A lower bound worked in full for HCCl⁺, (3e, 3o)

The model geometry is Cs, with these bond lengths in Å: C–Cl 1.55; C–H 1.11. Angle: H–C–Cl 132°. H is the Coulomb Hamiltonian of 3 electrons in the 3 natural orbitals of a ²A′ CASSCF/cc-pVDZ solution, with 10 inner orbitals (9 a′, 1 a″) kept full.

Orbitals (Cs labels; main atomic weights):
1 (a″): π(C–Cl); Cl 3p 76%, C 2p 23%
2 (a′): on C; C 2p 72%, C 2s 16%
3 (a″): π*(C–Cl); C 2p 70%, Cl 3p 22%

With E_pq = Σ_σ a†_pσ a_qσ, and leaving out the constant energy of the nuclei and inner orbitals, H = Σ h_pq E_pq + ½ Σ (pq|rs)(E_pq E_rs − δ_qr E_ps). The integrals below, rounded to whole millihartrees (mEh), define this finite model, whose lower bounds say nothing about the continuum. Those not related to them by permutation symmetry are zero.
h₁₁ = −1653, h₂₂ = −1468, h₃₃ = −1358, h₁₃ = −11
(11|11) = 479, (22|22) = 595, (33|33) = 480, (11|22) = 351, (11|33) = 429, (22|33) = 444
(12|12) = 9, (13|13) = 114, (23|23) = 27
(11|13) = −55, (12|23) = 11, (13|22) = 86, (13|33) = 28

Enclose its lowest doublet energy E by a trial state and a certificate short enough to check.

Energy bounds are rounded outwards (lower ones down, upper ones up), and floors on eigenvalues and the certificate's constant are rounded down. Gaps come from the printed energies.

The determinant Φ with occupations |210⟩ has E₀ = 2h₁₁ + h₂₂ + (11|11) + 2(11|22) − (12|12) = −3602. These orthogonal functions have its spin:
E₃₁²Φ/2, with coupling to Φ (13|13) = 114, lies −2h₁₁ + 2h₃₃ − (11|11) + (33|33) − 2(11|22) + 2(22|33) + (12|12) − (23|23) = 759 above it
E₂₁E₃₂Φ, with squared norm 2 and coupling to Φ −h₁₃ − (11|13) + 2(12|23) − (13|22) = 2
On Φ and these, H − E₀ has the lower triangle [0; 114, 759; 2, −114, 571]. The coefficients 1, −0.15, −0.03 give E ≤ −3602 − 17.7546/1.0243 ≤ −3619.33. Full CI, which is numerically exact, gives E ≤ −3619.624, so the correlation energy E₀ − E is 17.624 mEh.

On 3 electrons, H is a sum over pairs of K = (h + h′)/2 + v, where h and h′ act on the pair's two electrons and v is their repulsion. A doublet has on average 1.5 singlet and 1.5 triplet pairs. Each costs at least K's lowest eigenvalue for its spin (the D condition). The normalized pair 11 has 2×(−1653)/2 + 479 = −1174.0, and 12 has (−1653 − 1468)/2 + 351 ± 9. Here are K's blocks, as rounded lower triangles, each with a floor on its eigenvalues that was proved by exact elimination.
Singlet 11, 13, 22, 33: [−1174.0; −85.6, −962.5; 9.0, 15.6, −873.0; 114.0, 31.8, 27.0, −878.0] ≥ −1242.7
Singlet 12, 23: [−1200.5; 91.5, −942.0] ≥ −1229.7
Triplet 12, 23: [−1218.5; −69.5, −996.0] ≥ −1238.5
Triplet 13: −1190.5
So E ≥ −1.5×1242.7 − 1.5×1238.5 = −3721.8, a gap of 580% of the correlation energy.

Holes give the Q condition. The full shell has the Fock elements F₁₁ = −1653 + 479 + 2×351 − 9 + 2×429 − 114 = 263, F₂₂ = −1468 + 595 + 2×351 − 9 + 2×444 − 27 = 681, F₃₃ = −1358 + 480 + 2×429 − 114 + 2×444 − 27 = 727 and F₁₃ = 123, and the energy tr(h + F) = −2808. Its 3 holes have −F for h and the same repulsion, and form 1.5 singlet and 1.5 triplet pairs.
Singlet 11, 13, 22, 33: [216.0; −164.8, 48.0; 9.0, 15.6, −86.0; 114.0, −47.4, 27.0, −247.0] ≥ −277.2
Singlet 12, 23: [−112.0; 35.5, −233.0] ≥ −242.7
Triplet 12, 23: [−130.0; −13.5, −287.0] ≥ −288.2
Triplet 13: −180.0
So E ≥ −2808 − 1.5×277.2 − 1.5×288.2 = −3656.1, a gap of 207%.

Subtracting squares first does better. Let γ_pq = ⟨E_pq⟩ and Γ_pq,rs = Σ_στ ⟨a†_pσ a†_qτ a_sτ a_rσ⟩ = Γ_qp,sr = Γ_rs,pq in a real state, so that ⟨H⟩ = Σ h_pq γ_pq + ½ Σ (pr|qs) Γ_pq,rs. ‖B‖² is ⟨B†B⟩ summed over any spin components, P†_pq = a†_p↑a†_q↓ + a†_q↑a†_p↓ (one term if p = q), and σ_pq = a†_p σ a_q with Pauli's matrices.
s₁ = ‖P†₁₁ − 0.83P†₁₃ + 0.15P†₃₃‖² = 2.4003 − 1.6889γ₁₁ − 0.7114γ₃₃ + 1.909γ₁₃ + 0.5Γ₁₁,₁₁ + 0.6889Γ₁₃,₁₃ + 0.6889Γ₁₃,₃₁ + 0.01125Γ₃₃,₃₃ − 1.66Γ₁₁,₁₃ + 0.15Γ₁₁,₃₃ − 0.249Γ₁₃,₃₃
s₂ = ‖σ₁₃ − 0.15σ₃₁ − 0.06σ₂₂‖² = 0.0675γ₁₁ + 0.0108γ₂₂ + 3γ₃₃ − 2.045Γ₁₃,₁₃ − 1.0225Γ₁₃,₃₁ − 0.0108Γ₂₂,₂₂ + 0.9Γ₁₁,₃₃ + 0.204Γ₁₂,₂₃ + 0.102Γ₁₂,₃₂
s₃ = ‖P†₁₃ + 0.82P†₁₁ + 0.13P†₃₃‖² = 2.6893 − 1.6724γ₁₁ − 1.0169γ₃₃ − 1.9γ₁₃ + 0.3362Γ₁₁,₁₁ + Γ₁₃,₁₃ + Γ₁₃,₃₁ + 0.00845Γ₃₃,₃₃ + 1.64Γ₁₁,₁₃ + 0.1066Γ₁₁,₃₃ + 0.26Γ₁₃,₃₃

In ⟨H⟩ − 180.9s₁ − 85.5s₂ − 26.3s₃, these coefficients change:
constant: −2.4003×180.9 − 2.6893×26.3 ≥ −504.95
γ₁₁: −1653 + 1.6889×180.9 − 0.0675×85.5 + 1.6724×26.3 ≈ −1309.27
γ₂₂: −1468 − 0.0108×85.5 ≈ −1468.92
γ₃₃: −1358 + 0.7114×180.9 − 3×85.5 + 1.0169×26.3 ≈ −1459.06
γ₁₃: −22 − 1.909×180.9 + 1.9×26.3 ≈ −317.37
Γ₁₁,₁₁: 239.5 − 0.5×180.9 − 0.3362×26.3 ≈ 140.21
Γ₁₃,₁₃: 429 − 0.6889×180.9 + 2.045×85.5 − 26.3 ≈ 452.93
Γ₁₃,₃₁: 114 − 0.6889×180.9 + 1.0225×85.5 − 26.3 ≈ 50.5
Γ₂₂,₂₂: 297.5 + 0.0108×85.5 ≈ 298.42
Γ₃₃,₃₃: 240 − 0.01125×180.9 − 0.00845×26.3 ≈ 237.74
Γ₁₁,₁₃: −110 + 1.66×180.9 − 1.64×26.3 ≈ 147.16
Γ₁₁,₃₃: 114 − 0.15×180.9 − 0.9×85.5 − 0.1066×26.3 ≈ 7.11
Γ₁₂,₂₃: 22 − 0.204×85.5 ≈ 4.56
Γ₁₂,₃₂: 172 − 0.102×85.5 ≈ 163.28
Γ₁₃,₃₃: 56 + 0.249×180.9 − 0.26×26.3 ≈ 94.21
Sharing each, unrounded, among its equal moments gives new integrals, and a new K.
Singlet 11, 13, 22, 33: [−1028.85; −8.15, −880.74; 9.00, 15.56, −872.08; 7.11, −45.59, 27.00, −983.58] ≥ −1030.18
Singlet 12, 23: [−1029.09; 4.58, −992.99] ≥ −1029.67
Triplet 12, 23: [−1047.09; −0.02, −1046.99] ≥ −1047.10
Triplet 13: at least −981.75
So E ≥ −504.95 − 1.5×1030.18 − 1.5×1047.10 = −3620.87, a gap of 7.1%, and with the short trial state −3620.87 ≤ E ≤ −3619.33.

What each square buys, with the weights optimized afresh each time:
square | E ≥ with those up to it | E ≥ with all but it
s₁ | −3642.9 | −3717.4
s₂ | −3621.9 | −3636.9
s₃ | −3620.9 | −3621.9

A semidefinite program over all squares of aa, a†a† and a†a (DQG) certifies −3620.079 (a gap of 2.6%, in 0.03 s). Adding T1 and T2′, the sums of two squares of cubic operators whose three-electron terms cancel, gives −3619.625 (exact but for rounding).